The dipole moment μ_z of HOO⁺ from density matrices under an energy cap

HOO⁺ lies in the yz plane, with z pointing from O to O′ and H on the +y side. It has O–H = 1.03 Å, O–O′ = 1.19 Å and ∠HOO′ = 112°. Ĥ is the Coulomb Hamiltonian of 10 electrons (6 more are frozen) in 8 orbitals: 4a′² 5a′² 6a′² 1a″² 7a′² of Hartree–Fock (RHF) in cc-pVDZ, and the 3 virtual combinations closest to the STO-3G space. Its rounded integrals define a finite-basis problem, not the continuum one. Energies are in mEh, with totals counted from E(RHF) = −149.752 Eh. The Fock levels are 4a′ −1549 (48% on O), 5a′ −1231 (47% on O), 6a′ −1147 (55% on O′), 1a″ −1063 (65% on O), 7a′ −909 (63% on O′), 2a″ −314 (65% on O′), 8a′ 49 (68% on H) and 9a′ 224. Percentages are uncertified weights of orbitals on atoms and, below, of vectors in excitations i → a of the RHF determinant (only the largest are listed).

ψ is the lowest of 616 ¹A′ states (in Cs), and A is the dipole moment μ_z, Σqz over all charges q, about the centre of nuclear charge (in D). Operators are projected on these states. Enclose ⟨A⟩ in ψ by semidefinite programs over the 616 elements of the one- and two-electron density matrices, given the electron number N, the spin S and an upper bound U on the energy. Bounds are rounded outwards. Widths are taken from the printed bounds; other table entries, intermediate steps and diagnostics use unrounded values.

The one-electron matrix of A has the rounded eigenvalues −4.52, −3.13, −3.08, −0.4, 2.51, 2.58, 3.82, 4.6, and the frozen electrons add −1.09. Filling the unrounded ones from either end with 5 pairs gives A₋ = −18.4 ≤ A ≤ A₊ = 25.2. Shell by shell, RHF gives −1.0908 (frozen electrons) + 2×0.5866 (4a′) + 2×0.0094 (5a′) − 2×0.6153 (6a′) + 2×0.6100 (1a″) − 2×0.7654 (7a′) ≈ −1.440. Every state has ⟨O†O⟩ ≥ 0 for O ~ aa (D), a†a† (Q) and a†a (G), and ⟨O†O + OO†⟩ ≥ 0 for aaa (T1). For O ~ a†a that keep its spin and spatial symmetry, the eigenstate ψ also obeys 16 Brillouin equations ⟨[Ĥ, O]⟩ = 0 (B) and, being the lowest, stability, ⟨[O†, [Ĥ, O]]⟩ ≥ 0 (St). So ⟨A⟩ lies between the extremes of A over all density matrices that pass these tests and have ⟨Ĥ⟩ ≤ U; no gap is needed. With U = −127.05, from full CI, verified dual solutions give these intervals, whose widths are in units of 0.206, the distance from RHF's −1.440 to the uncertified true −1.646:
conditions | largest block | seconds | energy ≥ | ⟨A⟩ | width
D and occupations ≤ 2 | 24 | 1.0 | −7714 | [−18.2, 19.3] | 180
DQ | 24 | 1.1 | −1000 | [−7.1, 8.5] | 76
DQG | 40 | 3.2 | −145 | [−2.9, −0.3] | 13
DQG + B | 40 | 3.9 | −145 | [−2.06, −1.12] | 4.6
DQG + T1 | 94 | 12 | −138 | [−2.6, −0.6] | 9.7
DQG + T1 + B | 94 | 13 | −138 | [−1.97, −1.24] | 3.5

B removes 64% of the DQG width. It cannot raise the energy bound, since the relaxed set is closed under orbital rotations. T1 takes the distance from that bound to U from 17.95 to 10.95, for which a square-root law predicts a width of 2.6×√(10.95/17.95) ≈ 2.0; it is 2. Keeping occupations between 0 and 2, DQG + B gives [−2.2, −1.0] without D, [−3.0, −0.2] without Q and [−4.9, 6.3] without G.

On states of this N and S, with the squares O†O sorted by O's spin, the DQG certificates read, with rounded multipliers, A + 2.9 ⪰ 0.0350(U − Ĥ) + squares, whose mean in ψ includes 70% from singlet G, 13% from triplet G and 9.6% from singlet Q; and −0.3 − A ⪰ 0.0365(U − Ĥ) + squares, whose mean in ψ includes 67% from singlet G, 12% from singlet Q and 12% from triplet G. DQG's extreme one-electron density matrices (uncertified) differ most in:
element | of A | at the minimum | in ψ | at the maximum
1a″–2a″ | 2.65 | −0.194 | −0.084 | 0.034
7a′–8a′ | 0.77 | −0.014 | 0.047 | 0.142
6a′–9a′ | 1.98 | −0.011 | 0.044 | 0.084
5a′–8a′ | 0.62 | −0.030 | 0.015 | 0.051
The minimum has |⟨[Ĥ, O]⟩| = 270 for the rotation of 1a″ into 2a″, and a violated doublet T1 condition, led by a(5a′) a(1a″) a(8a′). The maximum has |⟨[Ĥ, O]⟩| = 250 for the rotation of 1a″ into 2a″, and a violated doublet T1 condition, led by a(5a′) a(1a″) a(8a′).

Looser caps give these intervals, beside the extremes over genuine states under the same cap:
cap U | all ¹A′ states (uncertified) | DQG | DQG + B | DQG + B + St
none | – | [−18.4, 25.2] | [−17.4, 24.8] | [−7.9, 10.2]
0 (RHF) | [−4.9, 1.8] | [−5.1, 2.1] | [−3.0, 0.2] | [−3.0, 0.2]
−118.6 (CISD) | [−2.5, −0.8] | [−3.1, 0.0] | [−2.2, −1.0] | [−2.2, −1.0]
−127.05 (full CI) | [−1.669, −1.623] | [−2.9, −0.3] | [−2.06, −1.12] | [−2.06, −1.12]

Under the RHF and CISD caps, DQG + B gives a narrower interval than perfect knowledge of which density matrices belong to states would. With no cap, B and St leave 42% of DQG's interval, and B alone 97%. Every interval contains the RHF value, −1.4401, so the direction of the correlation shift is not decided. ⟨A⟩ is negative, as DQG is the first to prove.